Charge transfer with eight strictly correlated electrons on 9 sites of a triangular lattice

A finite lattice model has eight electrons, at most two per site. Along two unit vectors at 60°, the sites are A (1,0), B (2,0), C (3,0), D (4,0), E (1,1), F (2,1), G (3,1), H (0,2), J (1,2):

  A B C D
   E F G
  H J

The Coulomb pair energy 120/r is rounded to w = 120, 69, 60, 45, 40, 35 at squared distances r² = 1, 3, 4, 7, 9, 12. A pair on one site has w = 180. For 0 ≤ x ≤ 1 the mean occupations are ρ = A 1.1, B 0.4, C 1.4, D 1.2, E 0.4, F 1, G 0.5, H 2 − x, J x. A plan is a mixture of configurations (lists of occupied sites) with these means, and V(x) is the least mean repulsion of any plan.

The pair energies are
    A   B   C   D   E   F   G   H   J
A 180 120  60  40 120  69  45  69  60
B     180 120  60 120 120  69  60  69
C         180 120  69 120 120  45  60
D             180  45  69 120  35  45
E                 180 120  60 120 120
F                     180 120  69 120
G                         180  45  69
H                             180 120
J                                 180

Lower bounds. For a potential u on the sites, let c be the least of repulsion minus summed u over the 2907 configurations. Averaging over a plan gives V(x) ≥ c + Σ u_i ρ_i(x), a line of slope u_J − u_H. Each u below is optimal at the stated x, and a configuration that attains c is in brackets.
1. At x = 0, u = (0, 77, 131, 16, 116, 122, 41, 34, 29) has c = 2211 − 468 = 1743 (AACCDFHH) and Σuρ = 490.3 − 5x, so V ≥ 2233.3 − 5x.
2. At x = 1, u = (0, 95, 155, 35, 125, 182, 74, 25, 93) has c = 2224 − 645 = 1579 (AACCDFHJ) and Σuρ = 616 + 68x, so V ≥ 2195 + 68x.
3. Lines 1 and 2 cross at x ≈ 0.52, where u = (0, 95, 131, 7, 125, 158, 50, 25, 65) has c = 2224 − 517 = 1707 (AACCDFHJ) and Σuρ = 512.8 + 40x, so V ≥ 2219.8 + 40x.
4. Lines 1 and 3 cross at x = 0.3, where u = (8, 88, 124, 0, 133, 148, 40, 33, 55) has c = 2224 − 500 = 1724 (AACCDFHJ) and Σuρ = 504.8 + 22x, so V ≥ 2228.8 + 22x.
5. Lines 2 and 3 cross at x ≈ 0.89, where u = (0, 95, 131, 11, 125, 158, 50, 25, 69) has c = 2224 − 525 = 1699 (AACCDFHJ) and Σuρ = 517.6 + 44x, so V ≥ 2216.6 + 44x.
6. Lines 1 and 4 cross at x ≈ 0.17, where u = (1, 78, 115, 0, 117, 123, 25, 18, 30) has c = 2211 − 391 = 1820 (AACCDFHH) and Σuρ = 411.6 + 12x, so V ≥ 2231.6 + 12x.
7. Lines 4 and 6 cross at x = 0.28, where u = (3, 80, 116, 0, 120, 127, 27, 20, 34) has c = 2224 − 419 = 1805 (AACCDFHJ) and Σuρ = 426.2 + 14x, so V ≥ 2231.2 + 14x.

Upper bounds. At both ends, and wherever the highest line changes, a plan attains it:
x = 0: 0.3 ABCDFGHH + 0.3 ACCDEFHH + 0.1 AACDFGHH + 0.1 ABCDDFHH + 0.1 ACCDEGHH + 0.1 ACDDFFHH costs 0.3·2198 + 0.3·2327 + 0.1·2121 + 0.1·2173 + 0.1·2246 + 0.1·2218 = 2233.3.
Lines 1 and 6, x = 1.7/17 = 0.1: 0.3 ABCDFGHH + 0.3 ACCDEFHH + 0.1 AACDFGHH + 0.1 ABCDDFHH + 0.1 ACCDEGHJ + 0.1 ACDDFFHH costs 0.3·2198 + 0.3·2327 + 0.1·2121 + 0.1·2173 + 0.1·2241 + 0.1·2218 = 2232.8.
Lines 6 and 7, x = 0.4/2 = 0.2: 0.4 ABCDFGHH + 0.3 ACCDEFHH + 0.1 AACDDFHJ + 0.1 ACCDEGHJ + 0.1 ACDDFFHH costs 0.4·2198 + 0.3·2327 + 0.1·2108 + 0.1·2241 + 0.1·2218 = 2234.
Lines 7 and 4, x = 2.4/8 = 0.3: 0.3 ABCDFGHH + 0.2 ACCDEFHH + 0.2 ACDDFFHH + 0.1 AACCDFHJ + 0.1 ABCDEGHJ + 0.1 ACCDEGHJ costs 0.3·2198 + 0.2·2327 + 0.2·2218 + 0.1·2224 + 0.1·2205 + 0.1·2241 = 2235.4.
Lines 4 and 3, x = 9/18 = 0.5: 0.3 ABCDFGHH + 0.2 ACCDEFHJ + 0.2 ACDDFFHH + 0.1 AACCDFHJ + 0.1 ABCDEGHJ + 0.1 ACCDEGHJ costs 0.3·2198 + 0.2·2349 + 0.2·2218 + 0.1·2224 + 0.1·2205 + 0.1·2241 = 2239.8.
Lines 3 and 5, x = 3.2/4 = 0.8: 0.3 ABCDFGHJ + 0.2 ACCDEFHJ + 0.2 ACDDFFHH + 0.1 AACCDFHJ + 0.1 ABCDEGHJ + 0.1 ACCDEGHJ costs 0.3·2238 + 0.2·2349 + 0.2·2218 + 0.1·2224 + 0.1·2205 + 0.1·2241 = 2251.8.
Lines 5 and 2, x = 21.6/24 = 0.9: 0.4 ABCDFGHJ + 0.2 ACCDEFHJ + 0.1 AACCDFHJ + 0.1 ACCDEGHJ + 0.1 ACDDEFHJ + 0.1 ACDDFFHH costs 0.4·2238 + 0.2·2349 + 0.1·2224 + 0.1·2241 + 0.1·2229 + 0.1·2218 = 2256.2.
x = 1: 0.4 ABCDFGHJ + 0.2 ACCDEFHJ + 0.1 AACCDFHJ + 0.1 ACCDEGHJ + 0.1 ACDDEFHJ + 0.1 ACDDFFHJ costs 0.4·2238 + 0.2·2349 + 0.1·2224 + 0.1·2241 + 0.1·2229 + 0.1·2286 = 2263.
Mixing neighbouring plans attains it in between, so V is exact throughout. Its greatest sag below its end-to-end chord is 8.35, and relative to that the largest gap was 121% with 2 lines, 43% with 3, 14% with 4 or 5 and 1.9% with 6.

At a kink two potentials are optimal, so their difference stops a combination of counts n from fluctuating:
x | slope | in every optimal plan
0.1 | −5 → 12 | n(CDGH) = 5
0.2 | 12 → 14 | 2n(FJ) + n(E) − n(C) − 2n(D) = −1
0.3 | 14 → 22 | 8n(FJ) − 5n(BC) − 8n(A) − 13n(D) = −23
0.5 | 22 → 40 | 6n(FGJ) + 5n(BCD) = 27
0.8 | 40 → 44 | n(DJ) = 2
0.9 | 44 → 68 | n(ABEH) = 3
For any bias b between 44 and 68, V(x) − bx is least at x = 0.9.